The low levels of LiHeH⁵⁺ as a bent triatomic

Nuclei 1–3, of charges 3, 2, 1, are fixed in the xy plane with R₁₂ = 1.5, R₂₃ = 1.5 and an angle of 150° at 2, which the x axis bisects. An electron in ℝ³, at distances r₁, r₂, r₃ from them, has H = −½Δ − 3/r₁ − 2/r₂ − 1/r₃ in atomic units. Which levels lie below −1.71125, and in what order?

Bounds are rounded outwards (lower ones down, upper ones up). Gaps come from the printed bounds.

The point group is Cs, and no two sites are equivalent. Its 2 symmetry sectors are named here by a function that belongs to each, about the centroid, (s) being the invariant one. The second level of (s) is called 2(s). One s orbital on each of the 3 sites spans 3×(s), and the 9 p orbitals span 6×(s) and 3×(z).

The table gives the distances Rᵢⱼ and, from their unrounded values, the potential of the other charges Zⱼ and ⟨H⟩ (rounded up) in each nucleus's own 1s orbital.
site | to 1 | to 2 | to 3 | Σ Zⱼ/Rᵢⱼ | 1s energy
1 | 0 | 1.5 | 2.90 | 1.68 | −6.17
2 | 1.5 | 0 | 1.5 | 2.67 | −4.64
3 | 2.90 | 1.5 | 0 | 2.37 | −2.69

By Birman–Schwinger, the levels below −(1.85)²/2 are as many as the eigenvalues above 1.85 of Σ ZᵢPᵢₙ/n, where Zᵢ is site i's charge and Pᵢₙ projects on its shell n of Sturmians (hydrogen orbitals with exponent 1.85) in the inner product of −½Δ + 1.71125. Past shell N, replacing 1/n by 0 can only lower that count, and by 1/(N+1) only raise it. The larger count is finite once 6/(N+1) < 1.85, from N = 3 on. Interval arithmetic gives these numbers of levels in each sector, and of states in all:
N | (s) | (z) | states | time
2 | ≥3 | ≥0 | ≥3 | 10 ms
3 | 4–9 | 1–2 | 5–11 | 30 ms
4 | 5–7 | 1–2 | 6–9 | 30 ms
6 | 7 | 2 | 9 | 60 ms
So exactly 9 states, not counting spin, lie below −1.71125.

Moving the exponent from 1.85 until a count changes encloses each level E.
level | N=4 (0.3 s) | N=8 (1.3 s) | N=12 (11 s) | functions | last gap/(−E)
1(s) | [−6.75, −5.60] | [−6.34, −6.06] | [−6.267, −6.167] | 1092 | 2%
2(s) | [−4.71, −4.16] | [−4.543, −4.447] | [−4.520, −4.484] | 1092 | 0.8%
3(s) | [−2.81, −2.53] | [−2.737, −2.715] | [−2.7319, −2.7262] | 1092 | 0.2%
4(s) | [−2.68, −2.19] | [−2.555, −2.509] | [−2.544, −2.530] | 1092 | 0.6%
5(s) | [−2.49, −1.97] | [−2.30, −2.17] | [−2.259, −2.213] | 1092 | 2%
6(s) | [−2.29, −1.66] | [−2.064, −1.995] | [−2.048, −2.028] | 1092 | 1%
7(s) | [−1.99, −1.56] | [−1.889, −1.848] | [−1.881, −1.868] | 1092 | 0.7%
1(z) | [−2.75, −2.50] | [−2.688, −2.669] | [−2.6838, −2.6796] | 858 | 0.2%
2(z) | [−1.99, −1.62] | [−1.908, −1.882] | [−1.9026, −1.8970] | 858 | 0.3%
Of 14 pairs of levels in different sectors, these columns order 9, 13 and 14. N = 12 proves 1(s) < 2(s) < 3(s) < 1(z) < 4(s) < 5(s) < 6(s) < 2(z) < 7(s). For the ground level, the first table's −6.17 is a better ceiling.

The first excitation, to 2(s), costs between 1.65 and 1.79.

With all lengths times 0.5, N = 12 gives 1(s) in [−8.234, −8.209], 2(s) in [−5.252, −5.228], 3(s) in [−3.4982, −3.4963], 1(z) in [−3.4455, −3.4442], 4(s) in [−2.9660, −2.9591], 5(s) in [−2.409, −2.386], 6(s) in [−2.0689, −2.0603], 2(z) in [−2.0243, −2.0229] and 7(s) in [−2.0394, −2.0376]. So on the way 2(z) crosses 7(s).